A sum of squares for two coupled anharmonic coordinates

(a) A particle in two dimensions has H = −∇² + V with V = x⁴/2 + 4y⁴ + xy/2 − y²/2 (ħ²/2m = 1). E₀ is its lowest energy. Enclose E₀ between a sum of squares and a Gaussian.
(b) As in (a), with V = x⁴/2 + 4y⁴ + xy − y²/2.
(c) As in (a), with V = x⁴/2 + 4y⁴ + 4xy − y²/2.

Bounds are rounded outwards (lower ones down, upper ones up). Gaps and percentages come from the rounded numbers as printed.

(a) For any real vector field W, H = ΣAᵢ†Aᵢ + U with Aᵢ = ∂ᵢ + Wᵢ and U = V + div W − |W|². So E₀ ≥ min U.

W = (x, y) has div W = 2 and |W|² = x² + y², so
  U = x⁴/2 + 4y⁴ − x² + xy/2 − 3y²/2 + 2
    = (1/2)(x² − y²/2 − 1)² + (31/8)(y² − 8/31)² + (1/2)(xy + 1/2)² + 277/248
and E₀ ≥ 277/248 > 1.11.

W = (x/2, 3y/2) has div W = 2 and |W|² = x²/4 + 9y²/4, so
  U = x⁴/2 + 4y⁴ − x²/4 + xy/2 − 11y²/4 + 2
    = (1/2)(x² − y² − 1/4)² + (7/2)(y² − 3/7)² + (xy + 1/4)² + 283/224
and E₀ ≥ 283/224 > 1.26.

W = (3x/4 + y/9, x/9 + 3y/2) has div W = 9/4 and |W|² = 745x²/1296 + xy/2 + 733y²/324, so
  U = x⁴/2 + 4y⁴ − 745x²/1296 − 895y²/324 + 9/4
    = (1/2)(x² − 745/1296)² + 4(y² − 895/2592)² + 600133/373248
and E₀ ≥ 600133/373248 > 1.60.

Upper bound. Let ψ² be Gaussian with covariance C = [[α, κ], [κ, β]] and mean 0, so that its kinetic energy is tr C⁻¹/4. Here ⟨V⟩ = 3α²/2 + 12β² + κ/2 − β/2. With α = 1/2, β = 1/4 and κ = 0, E₀ ≤ (1/2 + 1) + (3/8 + 3/4 − 1/8) = 5/2 = 2.5.

So 1.60 ≤ E₀ ≤ 2.50, a gap of 37% of the zero-point energy (2.46). Numerically (uncertified) E₀ ≈ 2.404. On the same scale the lower bounds 1.11, 1.26 and 1.60 miss it by 53%, 47% and 33%, and the upper by 3.9%.

(b) W = (x, y) has div W = 2 and |W|² = x² + y², so
  U = x⁴/2 + 4y⁴ − x² + xy − 3y²/2 + 2
    = (1/2)(x² − y² − 1)² + (7/2)(y² − 5/14)² + (xy + 1/2)² + 45/56
and E₀ ≥ 45/56 > 0.80.

W = (x/2, 3y/2) has div W = 2 and |W|² = x²/4 + 9y²/4, so
  U = x⁴/2 + 4y⁴ − x²/4 + xy − 11y²/4 + 2
    = (1/2)(x² − y² − 1/4)² + (7/2)(y² − 3/7)² + (xy + 1/2)² + 241/224
and E₀ ≥ 241/224 > 1.07.

W = (3x/4 + y/4, x/4 + 5y/4) has div W = 2 and |W|² = 5x²/8 + xy + 13y²/8, so
  U = x⁴/2 + 4y⁴ − 5x²/8 − 17y²/8 + 2
    = (1/2)(x² − 5/8)² + 4(y² − 17/64)² + 1559/1024
and E₀ ≥ 1559/1024 > 1.52.

Upper bound. Here ⟨V⟩ = 3α²/2 + 12β² + κ − β/2. With α = 2/5, β = 1/5 and κ = 0, E₀ ≤ (5/8 + 5/4) + (6/25 + 12/25 − 1/10) = 499/200 < 2.50.

So 1.52 ≤ E₀ ≤ 2.50, a gap of 39% of the zero-point energy (2.54). Numerically (uncertified) E₀ ≈ 2.391. On the same scale the lower bounds 0.80, 1.07 and 1.52 miss it by 63%, 52% and 34%, and the upper by 4.3%.

(c) W = (x/2, y/2) has div W = 1 and |W|² = x²/4 + y²/4, so
  U = x⁴/2 + 4y⁴ − x²/4 + 4xy − 3y²/4 + 1
    = (1/2)(x² − 3y²/2 − 3/4)² + (23/8)(y² − 27/46)² + (3/2)(xy + 5/6)² + (1/2)(x + 3y/2)² + 3y²/8 − 725/552
and E₀ ≥ −725/552 > −1.32.

W = (3x/4 + 3y/4, 3x/4 + 7y/4) has div W = 5/2 and |W|² = 9x²/8 + 15xy/4 + 29y²/8, so
  U = x⁴/2 + 4y⁴ − 9x²/8 + xy/4 − 33y²/8 + 5/2
    = (1/2)(x² − y²/4 − 9/8)² + (127/32)(y² − 141/254)² + (1/4)(xy + 1/2)² + 591/1016
and E₀ ≥ 591/1016 > 0.58.

Upper bound. Here ⟨V⟩ = 3α²/2 + 12β² + 4κ − β/2. With α = 1/2, β = 1/4 and κ = −1/8, E₀ ≤ (4/7 + 8/7) + (3/8 + 3/4 − 1/2 − 1/8) = 31/14 < 2.22.

So 0.58 ≤ E₀ ≤ 2.22, a gap of 44% of the zero-point energy (3.73). Numerically (uncertified) E₀ ≈ 2.096. On the same scale the lower bounds −1.32 and 0.58 miss it by 92% and 41%, and the upper by 3.3%.